Stability against breakup of a negative biexciton with hole mass 1 and electron masses 3, 3 and 1 in a plane

Five point charges move in a continuous plane, with H = Σ pᵢ²/2mᵢ + Σᵢ<ⱼ qᵢqⱼ/rᵢⱼ and ħ = 1. Particles 1 to 5 have charges −1, −1, +1, +1, −1 and masses 3, 3, 1, 1, 1. E is the bottom of the spectrum, at zero total momentum, with identical particles symmetric in space. Labels such as 13 name groups of particles. Is there a bound state, and by how much?

All bounds are rounded outwards (lower ones down, upper ones up). Percentages come from the printed numbers and, except the first trial function's, are rounded down.

By the HVZ theorem the continuum starts at the lowest breakup into two fragments. A trial energy proves binding only against lower bounds on those. A fragment with no attraction counts as 0, and a pair with attraction −g/r and ν = 1/mᵢ + 1/mⱼ has −2g²/ν. Triples are bounded below by a verified local energy (Barta) or by their pairs, and quadruples by a splitting into triples. Upper bounds come from Gaussians or from their own breakups. Rounded outwards:
13, 14, 23, 24: g = 1, ν = 4/3, energy −1.5
35, 45: g = 1, ν = 2, energy −1
123, 124: [−1.7412, −1.7306], at least 15% below its pair 13
134, 234: [−1.6876, −1.6706], at least 11% below its pair 13
135, 145, 235, 245: [−1.5285, −1.5201], at least 1.3% below its pair 13
345: [−1.1297, −1.1215], at least 12% below its pair 35
1234: [−3.9745, −3.3418]
1235, 1245: [−2.0417, −1.7306]
1345, 2345: [−3.2367, −2.7513]

The breakups, up to symmetry, are:
fragments | their charges | energy
1234 + 5 | 0, −1 | [−3.9745, −3.3418]
135 + 24 | −1, 0 | [−3.0285, −3.0201]
1345 + 2 | 0, −1 | [−3.2367, −2.7513]
123 + 45 | −1, 0 | [−2.7412, −2.7306]
1235 + 4 | −2, +1 | [−2.0417, −1.7306]
134 + 25 | +1, −2 | [−1.6876, −1.6706]
345 + 12 | +1, −2 | [−1.1297, −1.1215]
125 + 34 | −3, +2 | 0
The lowest is 1234 + 5.

A first trial function is exp(−Σ aᵢⱼrᵢⱼ²), with a₁₃ = a₁₄ = a₂₃ = a₂₄ = 0.38, a₃₅ = a₄₅ = 0.0026 and the rest zero. Its kinetic energy is Σaν ≈ (4 × 0.38 × 4/3 + 2 × 0.0026 × 2) ≈ 2.04. Each ⟨1/r⟩ is √(2π/Ω), where Ω is the pair's resistance in a network of conductances aᵢⱼ: Ω₁₂ = 2.632, Ω₁₃ = Ω₁₄ = Ω₂₃ = Ω₂₄ = 1.971, Ω₁₅ = Ω₂₅ = 193.6, Ω₃₄ = 2.623, Ω₃₅ = Ω₄₅ = 193.0. The potential energy is 1.545 − 4 × 1.785 + 2 × 0.1802 + 1.548 − 2 × 0.1804 ≈ −4.05. The total, about −2.01, is 49% short of −3.9745.

Sums of such Gaussians, symmetrized and with every aᵢⱼ locally optimized as a random search adds terms, under a growing cap on their widths, give in ball arithmetic the upper bounds U. Margins are relative, and rounded down.
Gaussians | U | margin below −3.9745 | below −3.3418 (no proof) | seconds
1 | −2.72 | −31.6% | −18.7% | 0.06
4 | −3.21 | −19.3% | −3.95% | 0.3
12 | −3.35 | −15.8% | 0.245% | 0.8
35 | −3.4203 | −14.0% | 2.34% | 1.8
100 | −3.4347 | −13.6% | 2.77% | 6.1
300 | −3.4373 | −13.6% | 2.85% | 32

The best U is 0.096 below the fragments' own upper bound, but two upper bounds prove nothing. Binding stays unproved until 1234 + 5 can be shown to lie above −3.4373. A separate splitting of H into triples gives E ≥ −5.050, so the binding energy is at most 1.71.

In the last trial state (⟨1/r⟩ is rounded so as to raise the energy, and ⟨r⟩ is uncertified):
pairs | qᵢqⱼ | ⟨1/r⟩ | ⟨r⟩ | ⟨r⟩ of the pair alone
12 | +1 | 1.2783 | 1.13 | –
13, 14, 23, 24 | −1 | 2.2168 | 0.933 | 0.667
15, 25 | +1 | 0.75075 | 2.13 | –
34 | +1 | 1.2938 | 1.21 | –
35, 45 | −1 | 1.0403 | 2.00 | 1.00